Stacking of close-packed layers, with J₁, J₂, J₃, J₄, J₅ and K

An infinite stack of close-packed layers has each layer in position A, B or C, unlike the one below. Let σᵢ = +1 if the step to layer i is A→B, B→C or C→A, and −1 otherwise. The energy is the sum over i of w = −J₁σᵢ₋₁σᵢ − J₂σᵢ₋₂σᵢ − J₃σᵢ₋₃σᵢ − J₄σᵢ₋₄σᵢ − J₅σᵢ₋₅σᵢ − Kσᵢ₋₃σᵢ₋₂σᵢ₋₁σᵢ. Bound the least energy per layer, E₀, over all sequences, for (J₁, J₂, J₃, J₄, J₅, K) = (−2, −2, −1, −2, −1, −1), (−1, 2, −2, −1, 2, −2) and (−3, −1, −3, −5, −7, −3).

Call a layer h if its two neighbours have the same position, and c otherwise. Then σ changes sign exactly at the h layers, so the letters fix every term. A sequence is a walk v → v′ on 16 states, the last four symbols, and w(x) is the cost of appending x. For any function u, u(v′) − u(v) telescopes, so E₀ ≥ min [w + u(v′) − u(v)] over all steps. Any cycle's mean cost is an upper bound, and the best u reaches the minimum mean cycle.

For (−2, −2, −1, −2, −1, −1), no step is cheaper than appending h to cccc, so E₀ ≥ −2 − 2 − 1 − 2 − 1 − 1 = −9.

v | w(c) | w(h)
cccc | 9 | −9
ccch | −3 | 3
cchc | −1 | 1
cchh | 3 | −3
chcc | 3 | −3
chch | 3 | −3
chhc | 5 | −5
chhh | −3 | 3
hccc | 7 | −7
hcch | −1 | 1
hchc | 1 | −1
hchh | 1 | −1
hhcc | 5 | −5
hhch | 1 | −1
hhhc | 3 | −3
hhhh | −1 | 1

Write the state as abde, with c = +1 and h = −1. A linear program finds the best polynomial u of each degree.
Karp's algorithm finds the cycle (ccch) = 8H, which gives E₀ ≤ −2. Gaps are relative to the full range of the energy per layer, from the minimum to the maximum mean cycle, 11.
Degree 1, 4 coefficients: u = −a − 2d − 2e gives E₀ ≥ −5, a gap of 27%.
Degree 2, 10 coefficients: u = (ad + 2ae − 6a − 12b − 13d − 14e − 2ab − 6bd − 2be − 9de)/7 gives E₀ ≥ −17/7, a gap of 3.9%.
Degree 3, 14 coefficients: u = (ad + 5ae + 3ade − 19a − 38b − 45d − 45e − 6ab − 22bd − 8be − 27de − 4abd − 2abe)/22 gives E₀ ≥ −25/11, a gap of 2.5%.
Degree 4, 15 coefficients: u = (abe + 2ade − 2b − 3d − 4e − 2ab − ad − 4bd − 3be − 6de − 4abde)/4 gives E₀ ≥ −2. Then no excess Δ = w + u(v′) − u(v) + 2 is negative:

v | u | Δ(c) | Δ(h)
cccc | −13/2 | 11 | 0
ccch | 1/2 | 0 | 5
cchc | 3/2 | 0 | 3
cchh | 1/2 | 5 | 0
chcc | 1/2 | 0 | 0
chch | 3/2 | 4 | 0
chhc | 1/2 | 4 | 0
chhh | 3/2 | 0 | 0
hccc | −9/2 | 7 | 0
hcch | 3/2 | 1 | 2
hchc | 1/2 | 3 | 2
hchh | 5/2 | 1 | 0
hhcc | −5/2 | 5 | 1
hhch | 7/2 | 0 | 0
hhhc | 5/2 | 0 | 0
hhhh | −7/2 | 7 | 3

Δ vanishes along ccch → cchc → chcc → hccc → ccch, which repeats (ccch), the polytype 8H with layers ABCABACB, so E₀ = (J₃ + 2J₄ + J₅ − J₁)/2 = −2. The only other such cycle, (chhh) = 8H, shares no state with it, so there is no residual entropy. Now vary K alone. As E₀ is concave, certificates at the crossings and limits (not shown) prove the whole table.

a ground state | E₀ | range
(cchh) = 12R | 2 + K | K ≤ −7
(cchhh) = 10H | (3K − 4)/5 | −7 ≤ K ≤ −2
(ccch) = 8H | −2 | −2 ≤ K ≤ 0
(chchhh) = 6H | (−6 − K)/3 | 0 ≤ K ≤ 3
(h) = 2H | −K | K ≥ 3

For (−1, 2, −2, −1, 2, −2), no step is cheaper than appending c to hchc, so E₀ ≥ 1 − 2 − 2 − 1 − 2 − 2 = −8.

v | w(c) | w(h)
cccc | 2 | −2
ccch | 4 | −4
cchc | −4 | 4
cchh | 2 | −2
chcc | 4 | −4
chch | 2 | −2
chhc | −6 | 6
chhh | 4 | −4
hccc | 6 | −6
hcch | 0 | 0
hchc | −8 | 8
hchh | 6 | −6
hhcc | 0 | 0
hhch | 6 | −6
hhhc | −2 | 2
hhhh | 0 | 0

Karp's algorithm finds the cycle (ccchh) = 5H, which gives E₀ ≤ −14/5. Gaps are relative to the full range, 39/5.
Degree 1, 4 coefficients: u = a + b + d gives E₀ ≥ −6, a gap of 41%.
Degree 2, 10 coefficients: u = (a − 2b − 4d − 9e + 17ab − 3ae + 20bd − 10be + 21de)/11 gives E₀ ≥ −34/11, a gap of 3.7%.
Degree 3, 14 coefficients: u = (a − 2b − 2d − 5e + 7ab − ae + 8bd − 4be + 9de + 2abe)/5 gives E₀ ≥ −14/5. Then no excess Δ = w + u(v′) − u(v) + 14/5 is negative:

v | u | Δ(c) | Δ(h)
cccc | 13/5 | 24/5 | 2/5
ccch | 11/5 | 6/5 | 0
cchc | −17/5 | 2/5 | 32/5
cchh | 17/5 | 0 | 6/5
chcc | −9/5 | 38/5 | 0
chch | −19/5 | 8/5 | 26/5
chhc | −7/5 | 0 | 38/5
chhh | 19/5 | 26/5 | 0
hccc | −1 | 62/5 | 0
hcch | −3/5 | 0 | 34/5
hchc | −7 | 0 | 14
hchh | 3/5 | 34/5 | 0
hhcc | 9/5 | 0 | 2/5
hhch | −13/5 | 22/5 | 0
hhhc | 11/5 | 2/5 | 0
hhhh | 5 | 0 | 14/5

Δ vanishes along cchh → chhc → hhcc → hccc → ccch → cchh, which repeats (ccchh), the polytype 5H with layers ABCAB, so E₀ = (3K − J₁ − J₂ − J₃ − J₄ − 5J₅)/5 = −14/5. The only other such cycle, (chhhh) = 15R, shares no state with it, so there is no residual entropy. Now vary J₂ alone.

a ground state | E₀ | range
(ch) = 4H | 3 + J₂ | J₂ ≤ −27/2
(cchch) = 15R | (3J₂ − 12)/5 | −27/2 ≤ J₂ ≤ −7/2
(cch) = 6H | (J₂ − 10)/3 | −7/2 ≤ J₂ ≤ 7/4
(ccchh) = 5H | (−12 − J₂)/5 | 7/4 ≤ J₂ ≤ 3
(ccchhhh) = 7H | (−12 − 3J₂)/7 | 3 ≤ J₂ ≤ 13/2
(h) = 2H | 2 − J₂ | J₂ ≥ 13/2

For (−3, −1, −3, −5, −7, −3), no step is cheaper than appending h to cccc, so E₀ ≥ −3 − 1 − 3 − 5 − 7 − 3 = −22.

v | w(c) | w(h)
cccc | 22 | −22
ccch | −10 | 10
cchc | −14 | 14
cchh | 14 | −14
chcc | −2 | 2
chch | 14 | −14
chhc | 10 | −10
chhh | −10 | 10
hccc | 8 | −8
hcch | 4 | −4
hchc | 0 | 0
hchh | 0 | 0
hhcc | 12 | −12
hhch | 0 | 0
hhhc | −4 | 4
hhhh | 4 | −4

Karp's algorithm finds the cycle (cchhh) = 10H, which gives E₀ ≤ −44/5. Gaps are relative to the full range, 154/5.
Degree 1, 4 coefficients: u = −6a − 5b − 4d − 5e gives E₀ ≥ −12, a gap of 10%.
Degree 2, 10 coefficients: u = (−87a − 82b − 76d − 77e − 54ab − 11ad − 49bd − 35be − 32de)/20 gives E₀ ≥ −44/5. Then no excess Δ = w + u(v′) − u(v) + 44/5 is negative:

v | u | Δ(c) | Δ(h)
cccc | −503/20 | 154/5 | 6/5
ccch | −43/4 | 6/5 | 146/5
cchc | −167/20 | 0 | 177/5
cchh | −7/20 | 27 | 0
chcc | −63/20 | 0 | 92/5
chch | 17/4 | 116/5 | 16/5
chhc | 77/20 | 81/5 | 18/5
chhh | 97/20 | 0 | 21
hccc | −199/20 | 8/5 | 0
hcch | 89/20 | 0 | 0
hchc | 93/20 | 1 | 42/5
hchh | 253/20 | 0 | 1
hhcc | 5/4 | 48/5 | 0
hhch | 173/20 | 24/5 | 64/5
hhhc | 121/20 | 0 | 77/5
hhhh | 141/20 | 59/5 | 24/5

Δ vanishes along chhh → hhhc → hhcc → hcch → cchh → chhh, which repeats (cchhh), the polytype 10H with layers ABCACACBAB, so E₀ = (J₁ − J₂ + J₃ − J₄ + 5J₅ + 3K)/5 = −44/5. No other cycle ties. A cheapest fault, …(cchhh) cchcchhh (cchhh)…, pays 92/5 on chcc → hcch. Now vary K alone.

a ground state | E₀ | range
(cchh) = 12R | 5 + K | K ≤ −30
(cchhh) = 10H | (3K − 35)/5 | −30 ≤ K ≤ −5/2
(ccch) = 8H | −17/2 | −5/2 ≤ K ≤ −1/2
(cccch) = 10H | (−43 − K)/5 | −1/2 ≤ K ≤ 2
(h) = 2H | −7 − K | K ≥ 2